Anticommutation bounds for Ising bonds with mixed axes on a ring of 10 with third-neighbour bonds

With Pauli matrices X, Y, Z on 10 sites, H is the sum of
3XᵢXⱼ on i–j = 1–8, 1–10, 3–10, 5–6
2ZᵢZⱼ on i–j = 1–2, 2–5, 3–4, 4–5, 6–7, 6–9, 7–8, 9–10
2YᵢYⱼ on i–j = 1–4, 2–3, 2–9, 3–6, 4–7, 5–8, 7–10, 8–9
Bound its lowest eigenvalue E₀.

Bounds, including those on the stars' eigenvalues, are rounded outwards (lower ones down, upper ones up). Percentages come from the printed bounds.

The 20 terms alone give E₀ ≥ −4×3 − 16×2 = −44. If strings P anticommute in pairs, (Σ cP)² = Σ c². Split H into such groups, and add up their minima:
  3X₁X₈ + 2Z₇Z₈ + 2Y₅Y₈ ≥ −√17
  3X₁X₁₀ + 2Z₁Z₂ + 2Y₁Y₄ ≥ −√17
  3X₃X₁₀ + 2Z₃Z₄ + 2Y₂Y₃ ≥ −√17
  3X₅X₆ + 2Z₆Z₇ + 2Y₃Y₆ ≥ −√17
  2Z₂Z₅ + 2Y₂Y₉ ≥ −√8
  2Z₄Z₅ + 2Y₄Y₇ ≥ −√8
  2Z₆Z₉ + 2Y₈Y₉ ≥ −√8
  2Z₉Z₁₀ + 2Y₇Y₁₀ ≥ −√8
So E₀ ≥ −4×√17 − 4×√8 ≥ −27.807.

Halving some terms between two groups does better:
  3X₁X₈ + 2Z₇Z₈ + 2Y₈Y₉ ≥ −√17
  1.5X₁X₁₀ + 2Z₁Z₂ + 2Y₁Y₄ ≥ −√10.25
  1.5X₁X₁₀ + 2Z₉Z₁₀ + 2Y₇Y₁₀ ≥ −√10.25
  3X₃X₁₀ + 2Z₃Z₄ + 2Y₂Y₃ ≥ −√17
  1.5X₅X₆ + 2Z₄Z₅ + 2Y₅Y₈ ≥ −√10.25
  1.5X₅X₆ + 2Z₆Z₉ + 2Y₃Y₆ ≥ −√10.25
  2Z₂Z₅ + 2Y₂Y₉ ≥ −√8
  2Z₆Z₇ + 2Y₄Y₇ ≥ −√8
So E₀ ≥ −2×√17 − 4×√10.25 − 2×√8 ≥ −26.710.

Or split H into stars, each with half of each of one site's bonds. Their lowest eigenvalues are at least −3.317 for {1,10}, −2.829 for {2,4,7,9} and −2.693 for {3,5,6,8}, so E₀ ≥ −28.722.

From above, take a stabilizer state with X₁X₈ = X₁X₁₀ = X₃X₁₀ = Z₂Z₅ = Z₄Z₅ = Z₆Z₇ = Z₆Z₉ = −1. The other 13 terms average 0, as each anticommutes with one of these (X₅X₆ with Z₂Z₅, Z₁Z₂ with X₁X₈, Z₃Z₄ with X₃X₁₀, Z₇Z₈ with X₁X₈, Z₉Z₁₀ with X₁X₁₀, Y₁Y₄ with X₁X₈, Y₂Y₃ with X₃X₁₀, Y₂Y₉ with Z₂Z₅, …). So E₀ ≤ −3×3 − 4×2 = −17.

Diagonalization certifies −23.26294 ≤ E₀ ≤ −23.26293. Relative to that upper bound, the groups are 15% off, the stars 23% and the stabilizer state 27%. A moment bound minimizes ⟨H⟩ requiring only ⟨O†O⟩ ≥ 0, for O in the span of 1 and:
  the 30 single Paulis (75 moments after symmetry): no gain over −44
  the 20 terms, knowing only which anticommute (Lovász): E₀ ≥ −26.491, 14% off
  the terms, with their true products (91 moments): E₀ ≥ −26.491, 14% off
  + all strings on a site or bond (1170 moments, 0.7 s): E₀ ≥ −24.633, 5.9% off
  + products of touching terms (1744 moments, 2 s): E₀ ≥ −23.773, 2.2% off
  + products of any two terms (3777 moments, 18 s): E₀ ≥ −23.387, 0.53% off

Uncertified means of each type of term:
term | Lovász | last relaxation | a ground state
XX | −0.578 | −0.598 | −0.607
ZZ | −0.611 | −0.517 | −0.508
YY | −0.612 | −0.496 | −0.491